Ground-state phase diagram of the Blume–Capel model on the half-garnet lattice

The infinite half-garnet lattice has sites (3,0,−2), (2,1,0), (−2,3,0), (0,2,1), (1,0,2), (0,−2,3), repeated with periods (4,4,4), (4,−4,4) and (−4,4,4), with metric R² = x² + y² + z². Each site has a spin S = 0 or ±1, and H = Σ J SᵢSⱼ + Σ D Sᵢ², counting each pair once, with couplings labelled by symmetry class.

class | R² | example | pairs per site
1 | 6 | (2,1,0) to (0,2,1) | 2
2 | 20 | (2,1,0) to (−2,3,0) | 2

Bound the ground-state energy per site, E₀, for all real J₁, J₂ and D.

With spatial averages Q = ⟨S²⟩ and C = ⟨SᵢSⱼ⟩, the energy per site is E = DQ + 2J₁C₁ + 2J₂C₂. An inequality that holds in every state of a small cluster can be averaged over all the cluster's symmetry images. That makes it a linear constraint on these moments in any configuration, periodic or not. Below, a, b, c, … are the values on a cluster's sites, in order, and brackets give the classes of their pairs.

On the pair a (2,1,0), b (−2,3,0) [in class 2], the integer N = b−a has ⟨N⟩ = 0 and ⟨N²⟩ = 2Q − 2C₂, so N(N−1) ≥ 0 gives L₁ = Q − C₂ ≥ 0.
On the triangle a (2,1,0), b (−2,3,0), c (0,2,1) [ac, bc in class 1; ab in 2], a² + b² + 2ab − ac − bc ≥ 0 in all 3³ states, so L₂ = Q − C₁ + C₂ ≥ 0.
On the sites of L₂, a² + b² + 2ab + ac + bc ≥ 0 in all 3³ states, so L₃ = Q + C₁ + C₂ ≥ 0.
On (2,1,0), (0,2,1), (1,0,2) [all pairs in class 1], a² + b² + c² + 2ab + 2ac + 2bc ≥ 0 in all 3³ states, so L₄ = Q + 2C₁ ≥ 0.
On the sites of L₂, ab − ac − bc ≥ −1 in all 3³ states, so L₅ = 1 − 2C₁ + C₂ ≥ 0.
On the sites of L₂, ab + ac + bc ≥ −1 in all 3³ states, so L₆ = 1 + 2C₁ + C₂ ≥ 0.
On the sites of L₄, ab + ac + bc ≥ −1 in all 3³ states, so L₇ = 1 + 3C₁ ≥ 0.
On the sites of L₂, a² + b² + 2c² + 2ab − 3ac − 3bc ≥ 0 in all 3³ states, so L₈ = 2Q − 3C₁ + C₂ ≥ 0.

These, with the obvious 1 − Q ≥ 0, enclose a polytope with 8 vertices. As E is linear, its least value at a vertex bounds E₀ from below.

vertex | k with Lₖ = 0 | Q | C₁ | C₂ | E
I | 1, 5, 8 | 1 | 1 | 1 | 2J₁ + 2J₂ + D
II | 2, 3, 5, 6 | 1 | 0 | −1 | D − 2J₂
III | 1, 7 | 1 | −1/3 | 1 | (6J₂ + 3D − 2J₁)/3
IV | 1, 4, 7 | 2/3 | −1/3 | 2/3 | (4J₂ + 2D − 2J₁)/3
V | 1, 2, 3, 4, 8 | 0 | 0 | 0 | 0
VI | 6, 7 | 1 | −1/3 | −1/3 | (3D − 2J₁ − 2J₂)/3
VII | 2, 5, 8 | 2/3 | 1/3 | −1/3 | (2J₁ − 2J₂ + 2D)/3
VIII | 3, 4, 6, 7 | 2/3 | −1/3 | −1/3 | (2D − 2J₁ − 2J₂)/3

Periodic structures realize these:
I: S = −1 everywhere.
II: S = −1 where x + y + z ≡ 3 mod 4; otherwise S = +1 (6-site cell).
III: S = +1 where z ≡ 1 mod 2; otherwise S = −1 (6-site cell).
IV: S = −1 where x ≡ 1, 3 mod 4; S = +1 for 0; otherwise S = 0 (6-site cell).
V: S = 0 everywhere.
VI: S = −1 where x + 2y + 2z ≡ 0, 3, 6, 7 mod 8; otherwise S = +1 (12-site cell).

No structure was found for VII or VIII, so the bounds do not meet everywhere. At D = 1, J₁ = 2, J₂ = 1, for example, VIII and II give −4/3 ≤ E₀ ≤ −1, a gap of 4.2% of the range of the realized vertices' energies, −1 to 7. A realized vertex is a ground state wherever no adjacent vertex (in brackets) is lower:
I: J₁ + 2J₂ ≤ 0 (II), J₁ ≤ 0 (III), 2J₁ + 2J₂ + D ≤ 0 (V), 4J₁ + 8J₂ + D ≤ 0 (VII).
II: J₁ + 2J₂ ≥ 0 (I), 2J₂ ≥ D (V), 2J₂ ≥ J₁ (VI), 2J₁ + 4J₂ ≥ D (VII), 4J₂ ≥ 2J₁ + D (VIII).
III: J₁ ≥ 0 (I), 2J₂ + D ≤ 0 (IV), J₂ ≤ 0 (VI).
IV: 2J₂ + D ≥ 0 (III), J₁ ≥ 2J₂ + D (V), J₂ ≤ 0 (VIII).
V: 2J₁ + 2J₂ + D ≥ 0 (I), D ≥ 2J₂ (II), 2J₂ + D ≥ J₁ (IV), J₁ + D ≥ J₂ (VII), D ≥ J₁ + J₂ (VIII).
VI: J₁ ≥ 2J₂ (II), J₂ ≥ 0 (III), D ≤ 0 (VIII).

The last table starts from the box in which each moment has its own range, and admits the Lₖ by cluster size. It counts the region's vertices and those that a structure realizes. The searches whose results were kept took 0.07 s, with candidate clusters and inequalities already listed.

inequalities | vertices | realized | relative volume
none | 8 | 1 | 6.29
up to 2 sites | 8 | 1 | 4.72
up to 3 sites | 8 | 6 | 1.00